Sturmian bounds for H₅⁴⁺ as a piece of the face-centred cubic lattice

Nuclei 1–5, each of charge 1, are fixed at (0,0,1), (1,1,1), (2,1,0), (3,1,1) and (4,2,1), in units of 2/√2. An electron in ℝ³, at distances r₁, …, r₅ from them, has H = −½Δ − 1/r₁ − … − 1/r₅ in atomic units. We enclose its ground energy E.

Bounds are rounded outwards (lower ones down, upper ones up), and the ratios Mv/v up for E's lower bound and down for its upper one. Gaps and percentages of −E come from the printed bounds.

The point group C₂ makes the sites within {1,5} and {2,4} equivalent. The table gives the distances Rᵢⱼ, the potential of the other charges Zⱼ, and ⟨H⟩ (rounded up) in each nucleus's own 1s orbital. Distances, overlaps and matrices are shown rounded, but used unrounded.
site | to 1 | to 2 | to 3 | to 4 | to 5 | Σ Zⱼ/Rᵢⱼ | 1s energy
1 | 0 | 2 | 3.46 | 4.47 | 6.32 | 1.17 | −1.64
2 | 2 | 0 | 2 | 2.83 | 4.47 | 1.58 | −2.01
3 | 3.46 | 2 | 0 | 2 | 3.46 | 1.58 | −2.01
Site 3 gives E ≤ −2.01, and merging all 5 units of charge gives E ≥ −12.5.

In the inner product of −½Δ + k²/2, k/rᵢ = Σₙ Pᵢₙ/n, where Pᵢₙ projects on the n² Sturmians of shell n about site i (hydrogen orbitals, all with exponent k). So H ≥ −k²/2 exactly when K = Σ ZᵢPᵢₙ/n is at most k (Birman–Schwinger). Past shell N, replacing 1/n by 1/(N+1) raises K and gives a lower bound on E, while replacing it by 0 gives an upper bound. As Σₙ Pᵢₙ = 1, either leaves a finite matrix.

For N = 1, K ≤ 2.5 + ½Σ ZᵢPᵢ₁, and that sum's nonzero eigenvalues are those of Mᵢⱼ = S(Rᵢⱼ)Zⱼ, with the overlap S(R) = (1+kR)e^(−kR). For a positive v, the top one lies between the least and greatest (Mv)ᵢ/vᵢ (Collatz–Wielandt). At k = 3.05, S(2) = 0.016, S(2.83) = 0.0017 and the rest are under 0.0005. Here are M, with its columns summed over equivalent sites, and a v:
M | 1,5 | 2,4 | 3 | v | Mv/v
1 | 1.000 | 0.016 | <0.001 | 1 | 1.017
2 | 0.016 | 1.002 | 0.016 | 1 | 1.034
3 | 0.001 | 0.032 | 1 | 1 | 1.033
So K ≤ 2.5 + 1.034/2 ≤ 3.05, and E ≥ −4.65125.
For the upper bound, K ≥ Σ ZᵢPᵢ₁. At k = 1.43, S(2) = 0.221, S(2.83) = 0.088, S(3.46) = 0.042, S(4.47) = 0.012 and S(6.32) = 0.0012. Here are M, with its columns summed over equivalent sites, and a v:
M | 1,5 | 2,4 | 3 | v | Mv/v
1 | 1.001 | 0.233 | 0.042 | 3 | 1.460
2 | 0.233 | 1.088 | 0.221 | 5 | 1.449
3 | 0.084 | 0.442 | 1 | 5 | 1.492
So K reaches 1.449 ≥ 1.43, and E ≤ −1.02245.

More shells, with k tuned, give these bounds in interval arithmetic. Only functions invariant under C₂ are needed, as the ground state is positive.
N | functions | tail 5/(N+1) | lower | upper | gap/(−E) | time
1 | 3 | 5/2 | −4.55 | −1.04 | 156% | 20 ms
2 | 13 | 5/3 | −2.92 | −1.46 | 65% | 20 ms
3 | 36 | 5/4 | −2.47 | −1.81 | 29% | 20 ms
4 | 76 | 1 | −2.34 | −2.03 | 14% | 30 ms
6 | 229 | 5/7 | −2.280 | −2.215 | 2.9% | 80 ms
8 | 512 | 5/9 | −2.269 | −2.245 | 1.1% | 0.3 s
12 | 1628 | 5/13 | −2.2628 | −2.2558 | 0.31% | 4.2 s
From N = 8 to 12 the gap falls like N^−3.0. The upper bound passes site 3's −2.01 by N = 4. An uncertified Ritz calculation in 251 Gaussians gives −2.2602.

A cut only misprices the weight beyond it. Here, uncertified, are the N = 12 trial state's weights ⟨Pᵢₙ⟩ in percent, the Gaussians' ⟨1/rᵢ⟩ = −∂E/∂Zᵢ, and the same derivative of the N = 2 lower bound.
site | n=1 | 2 | 3 | 4 | 5 | 6 | n>6 | ⟨1/rᵢ⟩ | at N=2
1 | 1.9 | 6.4 | 17.0 | 25.5 | 22.3 | 13.2 | 13.7 | 0.341 | 0.799
2 | 24.1 | 25.8 | 25.3 | 15.9 | 4.3 | 1.8 | 2.8 | 0.685 | 1.11
3 | 33.9 | 33.5 | 20.9 | 7.2 | 2.4 | 0.6 | 1.5 | 0.810 | 1.21
So ⟨−½Δ⟩ ≈ −2.260 + 2×0.341 + 2×0.685 + 0.810 ≈ 0.60. Cutting only some sites from 8 shells to 2 drops the lower bound from −2.269 to −2.616 for {1,5} (15% of −E), −2.375 for {2,4} (4.7%) and −2.296 for {3} (1.2%).

Changing the charge of {1,5}, at N = 8:
charge | E
0.25 | [−1.772, −1.760]
0.5 | [−1.935, −1.919]
0.75 | [−2.100, −2.080]
1 | [−2.269, −2.245]
1.25 | [−2.448, −2.415]
1.5 | [−2.666, −2.596]
E is concave in it, with slope −2⟨1/r₁⟩. So the chords from 1 to 0.25 and 1.25 prove 0.31 ≤ ⟨1/r₁⟩ ≤ 0.406.